A spin-8 Bose gas with collision energies 6, 8, 6, 5, 7, 0, 9, 3, 1: bounds for all particle numbers

N bosons of spin f = 8 share one spatial mode, so each has 17 states. With n_F the number of pairs of total spin F = 0, 2, 4, 6, 8, 10, 12, 14, 16,
H = 6 n₀ + 8 n₂ + 6 n₄ + 5 n₆ + 7 n₈ + 9 n₁₂ + 3 n₁₄ + n₁₆.
Bound the ground-state energy E_N for every N, and the energy per pair e = lim 2E_N/N².

After allowing for any numerical error, bounds are rounded outwards (lower ones down, upper ones up), and the certificate's constant and x_F terms down. Gaps and percentages come from the printed numbers, and pair fractions are rounded to sum to 1.

The energy per pair is linear in the fractions x_F of pairs with each F, and any condensate bounds it from above. In one Zeeman state the x_F are squared Clebsch–Gordan coefficients, and the energies are about 1 for |8⟩, 1.968 for |7⟩, 4.291 for |6⟩, 2.570 for |5⟩, 3.698 for |4⟩, 3.671 for |3⟩, 3.865 for |2⟩, 4.163 for |1⟩ and 4.110 for |0⟩. The lowest has x = (0, 0, 0, 0, 0, 0, 0, 0, 1). Among all superpositions of two Zeeman states, the following have the two lowest interior minima. The state √p |7⟩ + √(1 − p) |6⟩ has at most (61/31) p² + 4.29107 (1 − p)² + (90/31) p(1 − p), which is at most 1.8884 at p = 0.846. The state √p |7⟩ + √(1 − p) |2⟩ has at most (61/31) p² + 3.86493 (1 − p)² + 3.25919 p(1 − p), which is at most 1.9234 at p = 0.869. A search over all 17 amplitudes finds nothing below the best of these, so e ≤ 1.0000, with x ≈ (0, 0, 0, 0, 0, 0, 0, 0, 1.000).

For k = 1, …, 16, the rank-k multipole's square, N + 2 Σ R_k(F) n_F with the 6j symbol R_k(F) = 17{8 8 F; 8 8 k}, isn't negative. So G_k = Σ R_k(F) x_F ≥ −1/(N − 1), which tends to 0. Minimizing over the x_F under such conditions bounds e from below. Start from e ≥ 0 at x₁₀ = 1, and each time impose the violated one that gains most. Only the closest runners-up are named, and bounds come from the unrounded minima.
1. G₉ = (−17480 x₀ + 5175 x₂ + 690 x₄ − 3915 x₆ + 5084 x₈ − 5309 x₁₀ + 5110 x₁₂ + 2761 x₁₄ + 64 x₁₆)/17480 is −0.304 there. Imposing G₉ ≥ 0 gives e ≥ 0.9880, at x₁₀ ≈ 0.0119 and x₁₆ ≈ 0.9881. In its place, G₅ (which was −0.33) would give 0.6662, G₁₀ (which was −0.12) would give 0.6514 and G₆ (which was −0.093) would give 0.5112.
2. G₁₀ ≈ x₀ − 0.42325 x₂ + 0.21199 x₄ − 0.09315 x₆ + 0.05515 x₈ − 0.1218 x₁₀ + 0.34296 x₁₂ + 0.0667 x₁₄ + 0.00095 x₁₆ is −0.00051 there. Imposing G₁₀ ≥ 0 gives e ≥ 0.9911, at x₀ ≈ 0.00037, x₁₀ ≈ 0.01071 and x₁₆ ≈ 0.98892.
3. G₁₅ ≈ −x₀ − 0.1754 x₂ + 0.4561 x₄ + 0.3371 x₆ + 0.0952 x₈ + 0.0121 x₁₀ + 0.0006 x₁₂ + 1×10⁻⁵ x₁₄ + 3×10⁻⁸ x₁₆ is −0.00024 there. Imposing G₁₅ ≥ 0 gives e ≥ 0.9919, at x₀ ≈ 0.0001, x₁₀ ≈ 0.0086 and x₁₆ ≈ 0.9913.
All 16 now hold. As Σ x_F = 1,
6 x₀ + 8 x₂ + 6 x₄ + 5 x₆ + 7 x₈ + 9 x₁₂ + 3 x₁₄ + x₁₆ ≥ 0.99189 + 8.49 G₁₀ + 3.482 G₁₅ + 11.21234 x₂ + 1.62004 x₄ + 3.62504 x₆ + 5.20842 x₈ + 5.09414 x₁₂ + 1.4418 x₁₄,
so for every N, 0.99189 N(N − 1) − 11.972 N ≤ 2E_N ≤ N(N − 1). This certificate is rounded. The unrounded one, which isn't printed, proves the stronger 0.9919.

Unrounded, the best condensate has, for k ≤ 8, G₁ ≈ 0.89, G₂ ≈ 0.70, G₃ ≈ 0.49, G₄ ≈ 0.30, G₅ ≈ 0.17, G₆ ≈ 0.079, G₇ ≈ 0.033, G₈ ≈ 0.012. Its excess of 0.00811 over 0.99189 comes from the certificate's terms (multiplier times value in the unrounded state), led by 8.49·0.000949 for G₁₀ (99%). The other 1% is rounding.

Any q of the bosons have at least the q-particle ground energy, so that energy per pair also bounds e. It can be taken for the plain H, or after subtracting the best multiples of the G_k.
q | levels | e ≥, plain | e ≥, with G_k | gap | time
2 | 9 | 0.0000 | 0.9919 | 0.26% | 1 ms
3 | 41 | 0.8068 | 0.9969 | 0.10% | 80 ms
4 | 177 | 0.9999 | 0.9999 | 0.0032% | 90 ms
Gaps are shares of 37/9 − 1.0000, the gain over the mean pair energy. So 0.9999 ≤ e ≤ 1.0000, with the lower bound from the row q = 4, whose own certificate isn't printed.

At finite N, the bounds on E_N are:
N | ≥ (same certificate) | ≥ (linear program at this N) | ≤ (diagonalization) | ≤ (condensate)
4 | −18.0 | 0.4 | 6.0 | 6.0
5 | −20.1 | 1.7 | 10.0 | 10.0
6 | −21.1 | 5.0 | 15.0 | 15.0
8 | −20.2 | 14.6 | 28.0 | 28.0